Temple's bound for an excited level of He₂H₃⁶⁺ as an evenly spaced chain

Nuclei 1–5, of charges 1, 2, 1, 2, 1, are fixed on the z axis at 0, 1, 2, 3 and 4. An electron in ℝ³, at distances r₁, …, r₅ from them, has H = −½Δ − 1/r₁ − 2/r₂ − 1/r₃ − 2/r₄ − 1/r₅ in atomic units. We enclose the lowest level E of symmetry σu from a trial function's mean ⟨H⟩ and variance σ².

Bounds are rounded outwards (lower ones down, upper ones up), and gaps come from the printed numbers. Each basis's ⟨H⟩ and Eckart's numerator are rounded up, and ρ and Eckart's denominator down.

The point group D∞h makes the sites within {1,5} and {2,4} equivalent. The distances, which the sums use unrounded, are
site | to 1 | to 2 | to 3 | to 4 | to 5 | others' charge/distance, summed
1 | 0 | 1 | 2 | 3 | 4 | 3.42
2 | 1 | 0 | 1 | 2 | 3 | 3.33
3 | 2 | 1 | 0 | 1 | 2 | 5.00

All trial functions below have E's symmetry. If ρ is at most the next level of that symmetry, then ⟨(H−E)(H−ρ)⟩ ≥ 0, so E ≥ ⟨H⟩ − σ²/(ρ − ⟨H⟩) once ⟨H⟩ < ρ. Birman–Schwinger with N Sturmian shells on each of the 5 sites and a bounded tail certifies these floors under the first three such levels:
N | lowest | second | third | time
2 | −6.97 | −4.73 | −3.47 | 20 ms
4 | −5.45 | −3.17 | −2.18 | 10 ms
6 | −5.17 | −2.83 | −1.93 | 20 ms
8 | −5.10 | −2.74 | −1.86 | 20 ms
12 | −5.06 | −2.71 | −1.84 | 60 ms
20 | −5.048 | −2.691 | −1.825 | 0.3 s
So take ρ = −2.7.

As a first trial function u, add up
2e^(−3rᵢ²) + e^(−20rᵢ²) for i = 1, and its negative for i = 5;
4e^(−0.6rᵢ²) + 10e^(−3rᵢ²) + 5e^(−20rᵢ²) for i = 2, and its negative for i = 4.
With T = −½Δ and V = T − H, normalized u has ⟨T⟩ = 2.51, ⟨V⟩ = 7.50, ‖Tu‖² = 18.74, 2⟨Tu,Vu⟩ = 63.59 and ⟨V²⟩ = 73.66. So ⟨H⟩ is in [−5.00, −4.99] and σ² = ‖Hu‖² − ⟨H⟩² ≈ 18.74 − 63.59 + 73.66 − 24.91, from unrounded integrals, is at most 3.91, which gives E ≥ −5.00 − 3.91/2.29 ≥ −6.71.

Now give each site Gaussians with exponents 0.06×2.5ʲ, j = 0–32 for s, 0–16 for p, 0–7 for d and 2–5 for f, and keep their combinations of that symmetry; the interval integrals take 7.5 s. Temple uses the Ritz vector, and Lehmann's bound is Temple's maximized over the basis, which grows in j or in angular momentum, whichever gives the smaller σ². The split is the percentage of σ² within 0.05 of a site, from 0.05 to 0.5, and beyond 0.5 (uncertified).
basis | size | ⟨H⟩ | σ² ≤ | split | Temple | Lehmann | its gap/(−E)
s, j≤4 | 10 | −4.897 | 6.01 | 41/52/7 | −7.64 | −6.15 | 25%
s, j≤7 | 16 | −5.032 | 3.33 | 86/13/1 | −6.46 | −5.69 | 13%
s, j≤11 | 24 | −5.036 | 0.699 | 89/7/4 | −5.34 | −5.25 | 4.2%
s, j≤16 | 34 | −5.0367 | 0.142 | 45/34/21 | −5.098 | −5.089 | 1.0%
sp, j≤16 | 85 | −5.0426 | 0.0686 | 93/4/3 | −5.072 | −5.065 | 0.44%
sp, j≤21 | 95 | −5.04263 | 0.0113 | 58/26/16 | −5.0475 | −5.0471 | 0.089%
sp, j≤26 | 105 | −5.04263 | 0.00555 | 16/52/32 | −5.0450 | −5.0447 | 0.041%
spd, j≤26 | 121 | −5.042794 | 0.000842 | 80/13/7 | −5.04316 | −5.04314 | 0.0069%
spd, j≤32 | 133 | −5.0427944 | 0.000229 | 25/49/26 | −5.042893 | −5.042876 | 0.0016%
spdf, j≤32 | 145 | −5.0427963 | 0.000126 | 44/29/27 | −5.042851 | −5.042837 | 0.00081%
In the last row Temple's bound is 0.000126/2.34 ≈ 5.4×10⁻⁵ under ⟨H⟩, and beats the Sturmian floor −5.048.

Raising the top exponent from 139698 to 1.4×10⁷ divides σ² by 6.1 and lifts Temple's bound by 0.025, while the unrounded ⟨H⟩ moves by 2×10⁻⁸. A missing cusp costs variance in proportion to (charge × ψ)² at the site. The best ψ has |ψ| = 0.27 at {1,5}, |ψ| = 1.3 at {2,4} and |ψ| < 0.0001 at {3}, which, counting every site, predicts shares of 1%, 99% and <1%; within 0.05 of the sites, the row sp, j≤16 has 1%, 99% and <1%. In the row s, j≤4, Lehmann's vector cuts Temple's error, measured from −5.0427963, 2.3-fold although only 51% of it is the wanted state; 42% is the last row's second Ritz state, at −2.69.

Leaving out some of the 145 functions moves the two unrounded bounds as follows:
left out | ⟨H⟩ rises by | Lehmann falls by
j>11 | 1.6×10⁻⁵ | 0.11
exponents up to 0.15 | 5.9×10⁻⁷ | 5.6×10⁻⁷
p | 0.00049 | 0.0043
d | 1.1×10⁻⁵ | 0.00021
f | 1.9×10⁻⁶ | 3.9×10⁻⁵
those on {1,5} | 0.0031 | 0.0043
those on {2,4} | 0.17 | 0.14
those on {3} | 0.00014 | 0.0021

With ρ = −4.73 from N = 2, Temple's last gap would be 0.00040 in place of 5.4×10⁻⁵. Lehmann's method with two levels under ρ = −1.83 gives E ≥ −5.042826. Its floor for the second level of this symmetry, with the second Ritz value, puts that level in [−2.687684, −2.687649], which is [2.355112, 2.355177] above E. By Eckart's inequality, at most (⟨H⟩ − E)/(ρ − E) ≤ 3.0×10⁻⁵/2.34 ≤ 1.3×10⁻⁵ of the last Ritz vector's squared norm lies outside the true state. Altogether −5.042826 ≤ E ≤ −5.0427963.